A stack of six layers of electrons

Fermions with the Coulomb interaction fill parallel planes, each with density 1/(πr_s²) and a neutralizing background in that plane, with no tunnelling. In Hartree units, we bound the ground-state energy per particle, ε, for d = 3, 8 and 30.

Layer | Height z | Charge | r_s | Flavours | Principal masses
1 | 0 | −1 | 10 | 4 | 1
2 | d | −1 | 15 | 4 | 1
3 | 2d | −1 | 15 | 2 | 1, 2
4 | 3d | −1 | 10 | 2 | 2, 4
5 | 4d | −1 | 8 | 2 | 1
6 | 6d | −1 | 15 | 2 | 1, 2

Bounds on ε are rounded outwards (lower ones down, upper ones up). Gaps and the trial's gain come from the printed numbers.

A layer with ν flavours has kinetic energy at least t = 1/(ν m r_s²), and its Fermi sea has the exchange energy −8/(3π√ν r_s), with m the masses' geometric mean and exchange reduced by the ellipse. From above, each layer is independently a sea, a polarized sea or a crystal (a polarized determinant of Gaussians on a triangular lattice). Let x be its share of the particles.

Layer | Share x | t | Exchange | Best state | Kinetic | Potential
1 | 144/705 | 0.00250 | −0.0424 | crystal | 0.01731 | −0.09742
2 | 64/705 | 0.00111 | −0.0283 | crystal | 0.00890 | −0.06627
3 | 64/705 | 0.00157 | −0.0397 | crystal | 0.00789 | −0.06753
4 | 144/705 | 0.00177 | −0.0596 | crystal | 0.00887 | −0.10130
5 | 225/705 | 0.00781 | −0.0750 | crystal | 0.02243 | −0.11791
6 | 64/705 | 0.00157 | −0.0397 | crystal | 0.00789 | −0.06753
So Σxt = 0.00375 and ε ≤ −0.0817.

From below (Onsager, Lieb–Narnhofer), smear each charge of layer i, and its background, over a ball of radius Rᵢ, and let zᵢⱼ be the layers' distances. By Newton's theorem that can only lower repulsion. The smeared energy is positive, once the self-energies 3x/(5R) are added. A sheet's potential is −2πn|z|, so unsmearing the backgrounds costs xᵢ⟨|zᵢⱼ + h − h′| − zᵢⱼ⟩/r_s,j² for each ordered pair of layers, h and h′ being heights in their balls. Within a layer that's 18xR/(35r_s²). For hollow shells 3/5 and 18/35 become 1/2 and 2/3.

d = 3 | 1 | 2 | 3 | 4 | 5 | 6
R | 8.1 | 7.3 | 6.7 | 6.4 | 6.5 | 8.9
R/r_s | 0.81 | 0.49 | 0.45 | 0.64 | 0.81 | 0.59
self-energy | 0.01513 | 0.00746 | 0.00813 | 0.01915 | 0.02946 | 0.00612
own background | 0.00851 | 0.00151 | 0.00139 | 0.00672 | 0.01667 | 0.00185
The overlap 4–5 (6.4 + 6.5 > 3) costs 0.00716, 1–2 (8.1 + 7.3 > 3) costs 0.00299, 3–4 (6.7 + 6.4 > 3) costs 0.00211, 5–6 (6.5 + 8.9 > 6) costs 0.00144 and 2–3 (7.3 + 6.7 > 3) costs 0.00109. The remaining overlaps 1–3, 1–4, 1–5, 2–4, 2–5, 2–6, 3–5, 3–6 and 4–6 together cost 0.00252. So ε ≥ 0.00375 − 0.08545 − 0.03665 − 0.01731, which certifies −0.1357.

d = 8 | 1 | 2 | 3 | 4 | 5 | 6
R | 9.8 | 10.2 | 10.3 | 8.4 | 7.9 | 14.7
R/r_s | 0.98 | 0.68 | 0.69 | 0.84 | 0.99 | 0.98
self-energy | 0.01251 | 0.00534 | 0.00529 | 0.01459 | 0.02424 | 0.00371
own background | 0.01029 | 0.00212 | 0.00214 | 0.00882 | 0.02026 | 0.00305
The overlap 4–5 (8.4 + 7.9 > 8) costs 0.00147, 1–2 (9.8 + 10.2 > 8) costs 0.00108, 3–4 (10.3 + 8.4 > 8) costs 0.00082, 2–3 (10.2 + 10.3 > 8) costs 0.00053 and 5–6 (7.9 + 14.7 > 16) costs 0.00008. The remaining overlaps 1–3, 2–4 and 3–5 together cost less than 0.00001. So ε ≥ 0.00375 − 0.06568 − 0.04668 − 0.00399, which certifies −0.1126.

d = 30 | 1 | 2 | 3 | 4 | 5 | 6
R | 10.8 | 16.2 | 16.2 | 10.8 | 8.6 | 16.2
R/r_s | 1.1 | 1.1 | 1.1 | 1.1 | 1.1 | 1.1
self-energy | 0.01135 | 0.00336 | 0.00336 | 0.01135 | 0.02227 | 0.00336
own background | 0.01134 | 0.00336 | 0.00336 | 0.01134 | 0.02206 | 0.00336
The overlap 2–3 costs less than 0.00001. So ε ≥ 0.00375 − 0.05505 − 0.05482 − 0.00001, which certifies −0.1062.

ε ≥ | d = 3 | d = 8 | d = 30
equal shells | −0.1435 (R = 5.6) | −0.1197 (R = 7.1) | −0.1134 (R = 8.5)
unequal shells | −0.1422 | −0.1175 | −0.1105
unequal balls | −0.1357 | −0.1126 | −0.1062
best gap/0.0855, the trial's gain over Σxt | 63% | 36% | 29%